Weighted clusters for the spin-1/2 Heisenberg model on the kisrhombille lattice, J = (1, 1, 1)

Spins 1/2 sit on the infinite kisrhombille lattice (the dual of the tiling 4.6.12). Its 2D cell has six sites (A, B1, B2, C1 to C3), and B1(−1,0) is B1 shifted by (−1,0) cells. Each cell's 18 bonds form three symmetry classes:
class 1, J₁ = 1: A–B1, A–B1(−1,0), A–B1(−1,1), A–B2, A–B2(0,1), A–B2(−1,1) (making a connected net)
class 2, J₂ = 1: B1–C1, B1–C2, B1–C3(1,0), B2–C1, B2–C2(0,−1), B2–C3 (making a connected net)
class 3, J₃ = 1: A–C1, A–C1(−1,1), A–C2, A–C2(−1,0), A–C3, A–C3(0,1) (making a connected net)
H = Σ J Sᵢ·Sⱼ counts each bond once, with ħ = 1. Bound the ground-state energy per site, e.

Bounds are rounded outwards (lower ones down, upper ones up), and a tiny safety margin can shift even round values. Gaps and percentages come from the printed numbers.

Let c₁, c₂, c₃ be the means of ⟨S·S⟩ over each class. Then e = c₁ + c₂ + c₃. Adding angular momenta shows c₁ + c₂ + c₃ ≥ −3/4 on a triangle (A, B2, C1). Multiplying by 1 gives e ≥ −0.7500.

Any state bounds e from above. These repeat a unit along the given cell vectors, perhaps with commuting or disjoint gates on top, so that interval arithmetic can evaluate them on the infinite lattice.
optimized unit | repeated by | e ≤
six unentangled spins | (1,0) (0,1) | −0.375 + 10⁻⁶
six spins with 18 commuting gates exp(−iθSᶻSᶻ), one a bond, in local axes | (1,0) (0,1) | −0.4941
one 12-site cluster | (1,0) (1,−2) | −0.4813
one 12-site cluster joined by three 4-site gates | (1,0) (1,−2) | −0.5121

For Anderson's cluster bound, spread one cell's total couplings, 6 for c₁, 6 for c₂ and 6 for c₃, over the matching terms in a cluster, to make an operator W. Averaged over its symmetry copies, ⟨W⟩ = 6e in the ground state, so e ≥ λ/6 for its lowest eigenvalue λ. The weights can be tuned, and other terms added with weights that cancel over equivalent places, since neither changes that average. These are six of 49 clusters tried with tuned weights, each the best trade-off of bound and simplicity in its size range, except V, picked as a weaker contrast:
I, A with three of its twelve neighbours: A, B1, C1, C2
II, a triangle with five of its 13 neighbours: A, B2, C1, B1, A(1,−1), C3, C2(0,−1), C2
III, B1 with its six neighbours and four further sites: B1, C3(1,0), A, C1, C2, A(1,0), A(1,−1), B2, B2(0,1), C3, C3(0,1)
IV, A with its twelve neighbours: A, C1, C2, C3, C2(−1,0), C3(0,1), C1(−1,1), B1, B2, B1(−1,0), B2(0,1), B1(−1,1), B2(−1,1)
V, B1 with its six neighbours and six further sites: B1, C1, C2, C3(1,0), A, A(1,0), A(1,−1), B2, B2(1,0), B2(0,1), B2(1,1), B2(1,−1), B2(−1,1)
VI, A with its twelve neighbours and two further sites: A, B1, C1, C2, B2(−1,1), B2, B2(0,1), C3, C3(0,1), C2(−1,0), C1(−1,1), B1(−1,0), B1(−1,1), A(0,1), A(0,−1)

The table has certified lower bounds on e, with the number of free weights in brackets. The gap is from a row's best bound to the best trial state's energy, relative to that energy's magnitude, 0.5121.
cluster | sites | bonds by class | equal weights | tuned weights | added pair terms | added four-site terms | gap | seconds
I | 4 | 1+2+2 | −0.7501 | none free | none free | none free | 46% | <0.1
II | 8 | 4+5+5 | −0.7043 | −0.6610 (11) | −0.6579 (18) | −0.6349 (129) | 24% | 0.8
III | 11 | 7+7+8 | −0.6932 | −0.6207 (9) | −0.6101 (16) | −0.5965 (156) | 16% | 12
IV | 13 | 6+12+6 | −0.5893 | none free | none free | none free | 15% | 0.2
V | 13 | 12+6+6 | −0.7118 | −0.6420 (3) | −0.6374 (4) | −0.6364 (8) | 24% | 2
VI | 15 | 10+12+8 | −0.6679 | −0.5893 (6) | −0.5893 (16) | not run | 15% | 11
The 11 sites of III beat the 13 of V by 0.0399.

Number the sites of IV from 1 to 13. Equal weights put 1 for c₁ on 1–8, 1–9, 1–10, 1–11, 1–12, 1–13; 0.5 for c₂ on 2–8, 2–9, 3–8, 3–11, 4–9, 4–10, 5–10, 5–13, 6–11, 6–12, 7–12, 7–13; 1 for c₃ on 1–2, 1–3, 1–4, 1–5, 1–6, 1–7. For total Sᶻ = 1/2, 3/2, 5/2, 7/2, 9/2, W's lowest levels are −3.5353, −3.5353, −3.3259, −2.9595, −2.5000, and no other sector goes below the least of them. Interval Cholesky factorization proves W ≥ −3.5353, so e ≥ −0.5893.

So −0.5893 ≤ e ≤ −0.5121, which is 0.1371 to 0.2143 below the unentangled state's −0.375. Diagonalizing 18 sites with periods (1,1) (1,−2) gives an uncertified −0.5469.
uncertified mean | optimum of cluster IV | best trial state | difference × coefficient in e
c₁ | −0.1250 | −0.0672 | 0.0578
c₂ | −0.3392 | −0.2805 | 0.0587
c₃ | −0.1250 | −0.1645 | −0.0395
The last column adds up to 0.0770, which differs from cluster IV's gap of 0.0772 owing to rounding.

Reusing cluster IV, without added terms, at other values of J₂ gives these bounds, beside its uncertified means:
J₂ | e ≥ | c₁ | c₂ | c₃
0.25 | −0.5209 | −0.29 | 0.25 | −0.29
0.5 | −0.4584 | −0.27 | 0.17 | −0.27
0.75 | −0.5045 | −0.12 | −0.34 | −0.12
1.25 | −0.6908 | −0.08 | −0.42 | −0.08
1.5 | −0.7957 | −0.08 | −0.42 | −0.08
2 | −1.0053 | −0.08 | −0.42 | −0.08
Used as a trial state at another J₂, the original ground state has energy e + (c₂)(J₂ − 1), which can't be below that row's bound. Since e ≤ −0.5121, J₂ = 2 gives c₂ ≥ (−1.0053 + 0.5121)/1 ≥ −0.494 and J₂ = 0.5 gives c₂ ≤ (−0.4584 + 0.5121)/(−0.5) ≤ −0.107.